Bounds on BeLiH⁶⁺ (line, R = 0.6 bohr) carried over from other molecules

Two electrons move in the continuum around fixed nuclei: Be, Li and H lie on a line in that order, with spacing R, where R = 0.6. In atomic units Ĥ = h₁ + h₂ + 1/r₁₂, with h = −∇²/2 − 4/r_Be − 3/r_Li − 1/r_H. Energies omit the nuclear repulsion, 3/0.6 + 12/0.6 + 4/1.2 ≈ 28.333. The point group is C∞v, of whose rotations about the z axis only multiples of 45° are used to sort the states. How well do certified results for other charges and sizes bound the energy E of its lowest singlet and triplet, with no new integral?

Bounds are rounded outwards (lower ones down, upper ones up), with L/κ and its weighted sum rounded down. Percentages come from the printed numbers.

Let another molecule have the certified lower bound L, and fit on some of these centres when enlarged κ times. Scaling gives κT − ΣZ/r + 1/r₁₂ ≥ L/κ with its charges Z, where T is the kinetic energy. From a library of solved molecules of comparable charge and size, a linear program picks some, with weights w that use no more repulsion than Ĥ has (Σw ≤ 1), and leave a share t = 1 − Σwκ ≥ 0 of T. If charges totalling z are still missing, they and tT are bounded like a hydrogenic atom, which costs z²/t for singlets and 5z²/(8t) for triplets. Then E is at least Σ wL/κ less that cost. Each row names a molecule, its charges and the centres that it is put on, and κ is the first two centres' distance here over that in the molecule (rounded up if irrational).

singlets of diatomics | L | κ | Z at Be | Z at Li | Z at H | L/κ | w
Li₂⁴⁺ (3, 3) on Be, Li | −16.541 | 0.6/0.8 = 0.75 | 3 | 3 | 0 | −22.055 | 17/27
B₂⁸⁺ (5, 5) on Be, Li | −51.931 | 0.6/0.4 = 1.5 | 5 | 5 | 0 | −34.621 | 1/9
C₂¹⁰⁺ (6, 6) on Be, Li | −62.516 | 0.6/0.5 = 1.2 | 6 | 6 | 0 | −52.097 | 5/54
C₂¹⁰⁺ (6, 6) on Be, H | −50.861 | 1.2/0.8 = 1.5 | 6 | 0 | 6 | −33.908 | 1/6
weighted sum |  | 1 | 4 | 3 | 1 | −28.2084 | 1

No charge is missing, so E ≥ −28.2084.

singlets of up to three centres | L | κ | Z at Be | Z at Li | Z at H | L/κ | w
LiHeH⁴⁺ (3, 2, 1) on Be, Li, H | −14.275 | 0.6/0.8 = 0.75 | 3 | 2 | 1 | −19.034 | 4/9
LiHe₂⁵⁺ (3, 2, 2) on Be, Li, H | −14.212 | 0.6/1 = 0.6 | 3 | 2 | 2 | −23.687 | 5/18
BBe⁷⁺ (5, 4) on Be, Li | −37.206 | 0.6/0.6 = 1 | 5 | 4 | 0 | −37.206 | 1/18
NC¹¹⁺ (7, 6) on Be, Li | −90.585 | 0.6/0.3 = 2 | 7 | 6 | 0 | −45.293 | 2/9
weighted sum |  | 1 | 4 | 3 | 1 | −27.1714 | 1

No charge is missing, so E ≥ −27.1714. From above, the library's best singlet trial function for this shape, that of LiHeH⁴⁺ (3, 2, 1) on Be, Li, H, with κ = 0.75, has T ≤ 7.613, 1/r₁₂ ≤ 1.529 and Σ1/r ≥ 4.933 at Be, 3.498 at Li and 1.619 at H, so E ≤ 7.613/0.75² + (1.529 − 4·4.933 − 3·3.498 − 1.619)/0.75 ≤ −26.887.

triplets of diatomics | L | κ | Z at Be | Z at Li | Z at H | L/κ | w
Li₂⁴⁺ (3, 3) on Be, Li | −14.232 | 0.6/0.8 = 0.75 | 3 | 3 | 0 | −18.976 | 8/15
BBe⁷⁺ (5, 4) on Be, Li | −32.201 | 0.6/0.6 = 1 | 5 | 4 | 0 | −32.201 | 0.1
BBe⁷⁺ (5, 4) on Li, Be | −32.201 | 0.6/0.6 = 1 | 4 | 5 | 0 | −32.201 | 0.1
B₂⁸⁺ (5, 5) on Be, Li | −42.280 | 0.6/0.4 = 1.5 | 5 | 5 | 0 | −28.187 | 0.1
C₂¹⁰⁺ (6, 6) on Be, H | −49.728 | 1.2/0.8 = 1.5 | 6 | 0 | 6 | −33.152 | 1/6
weighted sum |  | 1 | 4 | 3 | 1 | −24.9048 | 1

No charge is missing, so E ≥ −24.9048.

triplets of up to three centres | L | κ | Z at Be | Z at Li | Z at H | L/κ | w
He₂H³⁺ (2, 2, 1) on Be, Li, H | −7.321 | 0.6/1.25 = 0.48 | 2 | 2 | 1 | −15.253 | 5/24
BeLiHe⁷⁺ (4, 3, 2) on Be, Li, H | −23.058 | 0.6/0.8 = 0.75 | 4 | 3 | 2 | −30.744 | 1/18
Be₂H⁷⁺ (4, 4, 1) on Be, Li, H | −29.854 | 0.6/0.5 = 1.2 | 4 | 4 | 1 | −24.879 | 5/24
BLiH⁷⁺ (5, 3, 1) on Be, Li, H | −30.508 | 0.6/0.5 = 1.2 | 5 | 3 | 1 | −25.424 | 17/36
Li₂⁴⁺ (3, 3) on Be, Li | −14.232 | 0.6/0.8 = 0.75 | 3 | 3 | 0 | −18.976 | 1/18
weighted sum |  | 1 | 4 | 3 | 1 | −23.1289 | 1

No charge is missing, so E ≥ −23.1289. From above, the library's best triplet trial function for this shape, that of LiHeH⁴⁺ (3, 2, 1) on Be, Li, H, with κ = 0.75, has T ≤ 8.436, 1/r₁₂ ≤ 0.914 and Σ1/r ≥ 4.160 at Be, 3.500 at Li and 2.098 at H, so E ≤ 8.436/0.75² + (0.914 − 4·4.160 − 3·3.500 − 2.098)/0.75 ≤ −22.768.

Solving this system directly shows the losses. In brackets is each bound's distance from the direct upper bound, relative to the ionization energy (the ion's ground energy, from a separate trial function, less this level's upper bound: −14.594 + 26.945 = 12.351 for ¹Σ⁺, −14.594 + 22.868 = 8.274 for ³Σ⁺):

spin | direct enclosure | direct, without electron repulsion | carried lower bounds | carried upper bound
singlet | [−26.9453023, −26.9452661] | −29.200 (18%) | −28.2084 (10%), −27.1714 (1.8%) | −26.887 (0.47%)
triplet | [−22.868913, −22.868808] | −24.202 (16%) | −24.9048 (25%), −23.1289 (3.1%) | −22.768 (1.2%)

The carried bounds alone put the triplet at least 3.7581 above the singlet.